Randomly frozen atoms in a harmonic triangular lattice: the zero-point energy

Atoms of mass 1 on an infinite triangular lattice move in two dimensions. A spring along the unit vector d costs ½K(d·(x_i − x_j))², with K = 1 to first neighbours (3 springs per atom). Independently, with probability 1/2, each atom is frozen in place.
Bound the quantum ground-state energy per atom, e, with ħ = 1.

Bounds and ranges, including those in percent, are rounded outwards (lower ends down, upper ends up). Gaps and other percentages come from the printed bounds.

Let ξ = 1 or 0 be the factor on an atom's inverse mass, so that ξ_k = ⟨ξᵏ⟩ = 1/2 for every k ≥ 1. With D the force-constant matrix in mass-weighted coordinates, e = ½ tr √D per atom. This is 1.63977 to 1.63998 if every ξ = 1, and 0 if every ξ = 0. It is jointly concave in the ξ's and, as a trace norm, jointly convex in their square roots. By Jensen's inequality, the uniform crystal with ξ = 1/2 gives e ≤ 1.160, and that with ξ = 1/4 = ⟨√ξ⟩² gives e ≥ 0.819. The latter is also the energy of two pure domains, up to rounding.

At most μ₀ = 1 mode per atom can have ω > 0. The moments μ_k = tr Dᵏ per atom are sums over closed walks on the atoms. Staying has the matrix weight Σ K ddᵀ/m, and stepping along a spring −K ddᵀ/m. Using one atom j times brings a factor ξ_j:
μ₁ = 6ξ₁ = 3
μ₂ = 18ξ₂ + 6ξ₁² = 21/2
μ₃ = 54ξ₃ + 54ξ₁ξ₂ + (3/2)ξ₁³ = 651/16
μ₄ = 162ξ₄ + 216ξ₁ξ₃ + 114ξ₂² + 42ξ₁²ξ₂ + (3/2)ξ₁⁴ = 5403/32
μ₅ = 486ξ₅ + 810ξ₁ξ₄ + 900ξ₂ξ₃ + (495/2)ξ₁²ξ₃ + 255ξ₁ξ₂² + 30ξ₁³ξ₂ − (15/4)ξ₁⁵ = 94089/128

Now 2e sums ω over the modes, and μ_k sums ω²ᵏ. By Hölder's inequality, e ≤ ½√(μ₀μ₁) ≤ 0.8661 and e ≥ ½√(μ₁³/μ₂) ≥ 0.8017. Polynomials that are nonnegative for ω ≥ 0 and have no odd power beyond ω, summed over the modes, do better:
(ω − 1.5)²(ω − 2)²(ω² + 7ω + 15.25) = ω⁶ − 15.5ω⁴ + 140.3125ω² − 257.25ω + 137.25 ≥ 0, so 514.5e ≤ 137.25μ₀ + 140.3125μ₁ − 15.5μ₂ + μ₃, or e ≤ 0.8477.
ω(ω − 1.5)²(ω − 2)²(244ω³ + 1708ω² + 4309ω + 4116) = 244ω⁸ − 3194ω⁶ + 16155.25ω⁴ − 47655ω² + 37044ω ≥ 0, so 74088e ≥ 47655μ₁ − 16155.25μ₂ + 3194μ₃ − 244μ₄, or e ≥ 0.8380.

Such polynomials with n double roots need the moments up to μ_2n, and the best roots are Gauss nodes. The moments are exact, from an expansion in the fluctuations of ξ with the listed number of terms.
n | μ_2n/μ_(2n−1) | terms | e ≥ | e ≤ | gap/upper bound | seconds from n − 1 to n
2 | 4.15 | 636 | 0.8396 | 0.8474 | 0.92% | 0.003
3 | 4.51 | 4548 | 0.84483 | 0.84618 | 0.16% | 0.009
4 | 4.72 | 30312 | 0.845745 | 0.846039 | 0.035% | 0.05
5 | 4.86 | 190428 | 0.845946 | 0.846016 | 0.0083% | 0.4
6 | 4.96 | 1170060 | 0.845992 | 0.846012 | 0.0024% | 3
In all, 0.845992 ≤ e ≤ 0.846012.

The random mixture lies 3.17% to 3.19% above two pure domains. At other probabilities, with n = 5:
probability | μ₁ | μ₂ | e ≥ | e ≤ | excess over domains
0.1 | 5.4 | 21.06 | 1.48560 | 1.48785 | 0.6% to 0.9%
0.25 | 4.5 | 16.875 | 1.25105 | 1.25172 | 1.71% to 1.79%
0.75 | 1.5 | 4.875 | 0.428189 | 0.428193 | 4.43% to 4.46%
0.9 | 0.6 | 1.86 | 0.172448 | 0.172449 | 5.15% to 5.17%